Lattice gas on the maple-leaf lattice, with V₁, V₁′, V₁″, V₂′ and V₂″

The infinite maple-leaf lattice consists of the integer points (x, y) with x + 3y not divisible by 7, with metric R² = x² + xy + y². Each site has an occupation n = 0 or 1, and H = Σ V nᵢnⱼ, counting each pair once, with couplings labelled by symmetry class.

class | R² | example | pairs per site
1 | 1 | (1,0) to (2,0) | 1
1′ | 1 | (1,0) to (0,1) | 1
1″ | 1 | (0,1) to (1,1) | 1/2
2′ | 3 | (2,0) to (0,1) | 1
2″ | 3 | (1,0) to (0,2) | 1/2

Bound the least energy per site E₀ at each density θ from 0 to 1/2, for (V₁, V₁′, V₁″, V₂′, V₂″) = (6, 6, 2, 1, 1), (10, 5, 1, 2, 3), (5, 1, 3, 1, 1) and (4, 2, 1, 1, 2).

With spatial averages θ = ⟨n⟩ and P = ⟨nᵢnⱼ⟩, the energy per site is E = V₁P₁ + V₁′P₁′ + (1/2)V₁″P₁″ + V₂′P₂′ + (1/2)V₂″P₂″. An inequality that holds in every state of a small cluster can be averaged over all the cluster's symmetry images. That makes it a linear constraint on these moments in any configuration, periodic or not. Below, a, b, c, … are the values on a cluster's sites, in order, and brackets give the classes of their pairs. Coexisting domains of two structures attain the chord between their points (θ, E). Kanamori's method proves a chord to be E₀ by writing E minus the chord as a sum of nonnegative terms.

For (6, 6, 2, 1, 1), E = 6P₁ + 6P₁′ + P₁″ + P₂′ + (1/2)P₂″. A search of periodic cells suggests these structures, with moments (θ, P₁, P₁′, P₁″, P₂′, P₂″):
I: the empty lattice; (0, 0, 0, 0, 0, 0); E = 0
II: particles only at (0,−1), (2,−1), (0,1), (2,1), (0,3), (0,5), with periods (6,−2), (2,4) (24-site cell); (1/4, 0, 0, 0, 0, 0); E = 0
III: particles only where x − 4y ≡ 1, 3, 4, 6, 12, 16 mod 21 (18-site cell); (1/3, 0, 0, 1/3, 0, 0); E = 1/3
IV: particles only where 2x − y ≡ 1, 2, 6, 8, 12, 13, 17, 18 mod 21 (18-site cell); (4/9, 1/9, 0, 2/9, 2/9, 1/3); E = 23/18
V: particles only where 2x − y ≡ 1, 2, 5, 6, 10, 11 mod 14 (12-site cell); (1/2, 1/6, 0, 1/3, 1/3, 1/3); E = 11/6

Chord I–II is exact, as E = 6P₁ + 6P₁′ + P₁″ + P₂′ + (1/2)P₂″ ≥ 0.
On the rhombus a (1,0), b (2,0), c (0,1), d (1,1) [ab, ad, bd in class 1; ac in 1′; cd in 1″; bc in 2′], the integer N = a+b+c+d has ⟨N⟩ = 4θ and ⟨N²⟩ = 4θ + 6P₁ + 2P₁′ + 2P₁″ + 2P₂′, so (N−1)(N−2) ≥ 0 gives L₁ = 1 − 4θ + 3P₁ + P₁′ + P₁″ + P₂′ ≥ 0.
Chord II–III is exact, as E − (4θ − 1) = L₁ + 3P₁ + 5P₁′ + (1/2)P₂″ ≥ 0.
On the triangle a (1,0), b (2,0), c (0,1) [ab in 1; ac in 1′; bc in 2′], (a+b+c−1)(a+b+c−2) ≥ 0 gives L₂ = 1 − 3θ + P₁ + P₁′ + P₂′ ≥ 0.
On (1,0), (2,0), (1,1) [all pairs in class 1], (a+b+c−1)(a+b+c−2) ≥ 0 gives L₃ = 1 − 3θ + 3P₁ ≥ 0.
On the rhombus a (1,0), b (0,1), c (1,1), d (0,2) [ac, bd in 1; ab, cd in 1′; bc in 1″; ad in 2″], N = a+b+c+d has ⟨N⟩ = 4θ and ⟨N²⟩ = 4θ + 4P₁ + 4P₁′ + 2P₁″ + 2P₂″, so (N−1)(N−2) ≥ 0 gives L₄ = 1 − 4θ + 2P₁ + 2P₁′ + P₁″ + P₂″ ≥ 0.
Chord III–IV is exact, as E − ((17/2)θ − 5/2) = (1/2)L₁ + (1/2)L₂ + L₃ + (1/2)L₄ + 4P₁′ ≥ 0.
On (1,0), (0,1), (0,2) [bc in 1; ab in 1′; ac in 2″], (a+b−c)(a+b−c−1) ≥ 0 gives L₅ = θ − P₁ + P₁′ − P₂″ ≥ 0.
Chord IV–V is exact, as E − (10θ − 19/6) = L₂ + (7/6)L₃ + L₄ + (1/2)L₅ + (5/2)P₁′ ≥ 0.

So at chemical potential μ the ground state has θ = 1/4 for 0 < μ < 4, θ = 1/3 for 4 < μ < 17/2 and θ = 4/9 for 17/2 < μ < 10. A linear program at fixed θ also bounds E₀, starting from the range that the one-site moment leaves each term alone (Fréchet's inequalities). The table gives its bound at the θ of II, III, IV and V as larger clusters are admitted, and the worst gap there, relative to the 43/24 by which V beats a random arrangement with the same θ, which has E = 29/8.

θ | 1/4 | 1/3 | 4/9 | 1/2 | gap
each term alone (Fréchet) | 0 | 0 | 0 | 0 | 102%
plus L on ≤ 3 sites | 0 | 0 | 8/9 | 4/3 | 28%
plus L on ≤ 4 sites | 0 | 1/3 | 23/18 | 11/6 | 0

For (10, 5, 1, 2, 3), E = 10P₁ + 5P₁′ + (1/2)P₁″ + 2P₂′ + (3/2)P₂″. The candidates are:
I: θ = 0, E = 0
II: θ = 1/4, E = 0
III: θ = 1/3, E = 1/6
V: θ = 1/2, E = 3

Chord I–II is exact, as E = 10P₁ + 5P₁′ + (1/2)P₁″ + 2P₂′ + (3/2)P₂″ ≥ 0.
Chord II–III is exact, as E − (2θ − 1/2) = (1/2)L₁ + (17/2)P₁ + (9/2)P₁′ + (3/2)P₂′ + (3/2)P₂″ ≥ 0.
On the sites of L₅, (a+b+c−1)(a+b+c−2) ≥ 0 gives L₆ = 1 − 3θ + P₁ + P₁′ + P₂″ ≥ 0.
Chord III–V is exact, as E − (17θ − 11/2) = 2L₂ + 2L₃ + (1/2)L₄ + L₆ + P₁′ ≥ 0.
So θ = 1/4 for 0 < μ < 2 and θ = 1/3 for 2 < μ < 17.

For (5, 1, 3, 1, 1), E = 5P₁ + P₁′ + (3/2)P₁″ + P₂′ + (1/2)P₂″. The candidates are:
I: θ = 0, E = 0
II: θ = 1/4, E = 0
VI: particles only where x − 4y ≡ 1, 4, 5, 16, 17, 20 mod 21 (18-site cell); (1/3, 0, 1/3, 0, 0, 0); E = 1/3
VII: particles only where 2x − y ≡ 2, 3, 9, 11, 13 mod 14 (12-site cell); (5/12, 1/12, 1/4, 0, 1/6, 0); E = 5/6
VIII: particles only where 2x − y ≡ 1, 3, 5 mod 7 (6-site cell); (1/2, 1/6, 1/3, 0, 1/3, 0); E = 3/2

Chord I–II is exact, as E = 5P₁ + P₁′ + (3/2)P₁″ + P₂′ + (1/2)P₂″ ≥ 0.
Chord II–VI is exact, as E − (4θ − 1) = L₁ + 2P₁ + (1/2)P₁″ + (1/2)P₂″ ≥ 0.
Chord VI–VII is exact, as E − (6θ − 5/3) = L₁ + (2/3)L₃ + (1/2)P₁″ + (1/2)P₂″ ≥ 0.
On (2,0), (0,1), (1,1) [ac in 1; bc in 1″; ab in 2′], (a+b+c−1)(a+b+c−2) ≥ 0 gives L₇ = 1 − 3θ + P₁ + P₁″ + P₂′ ≥ 0.
Chord VII–VIII is exact, as E − (8θ − 5/2) = L₃ + (1/2)L₄ + L₇ ≥ 0.
So θ = 1/4 for 0 < μ < 4, θ = 1/3 for 4 < μ < 6 and θ = 5/12 for 6 < μ < 8. At θ = 1/2 the linear program's bound, with Fréchet's inequalities always kept, drops from 3/2 to 1 without L₃, 17/12 without L₄ and 4/3 without L₇. No other single L matters there.

For (4, 2, 1, 1, 2), E = 4P₁ + 2P₁′ + (1/2)P₁″ + P₂′ + P₂″. The candidates are:
I: θ = 0, E = 0
II: θ = 1/4, E = 0
III: θ = 1/3, E = 1/6
IX: particles only where y ≡ 0 mod 2 (12-site cell); (1/2, 1/6, 1/6, 1/6, 1/6, 1/6); E = 17/12

Chord I–II is exact, as E = 4P₁ + 2P₁′ + (1/2)P₁″ + P₂′ + P₂″ ≥ 0.
Chord II–III is exact, as E − (2θ − 1/2) = (1/2)L₁ + (5/2)P₁ + (3/2)P₁′ + (1/2)P₂′ + P₂″ ≥ 0.
Chord III–IX is exact, as E − ((15/2)θ − 7/3) = (1/2)L₁ + (1/2)L₂ + (1/3)L₃ + L₆ ≥ 0.
So θ = 1/4 for 0 < μ < 2 and θ = 1/3 for 2 < μ < 15/2.

The searches whose results were kept took 0.01 s, with candidate clusters and inequalities already listed.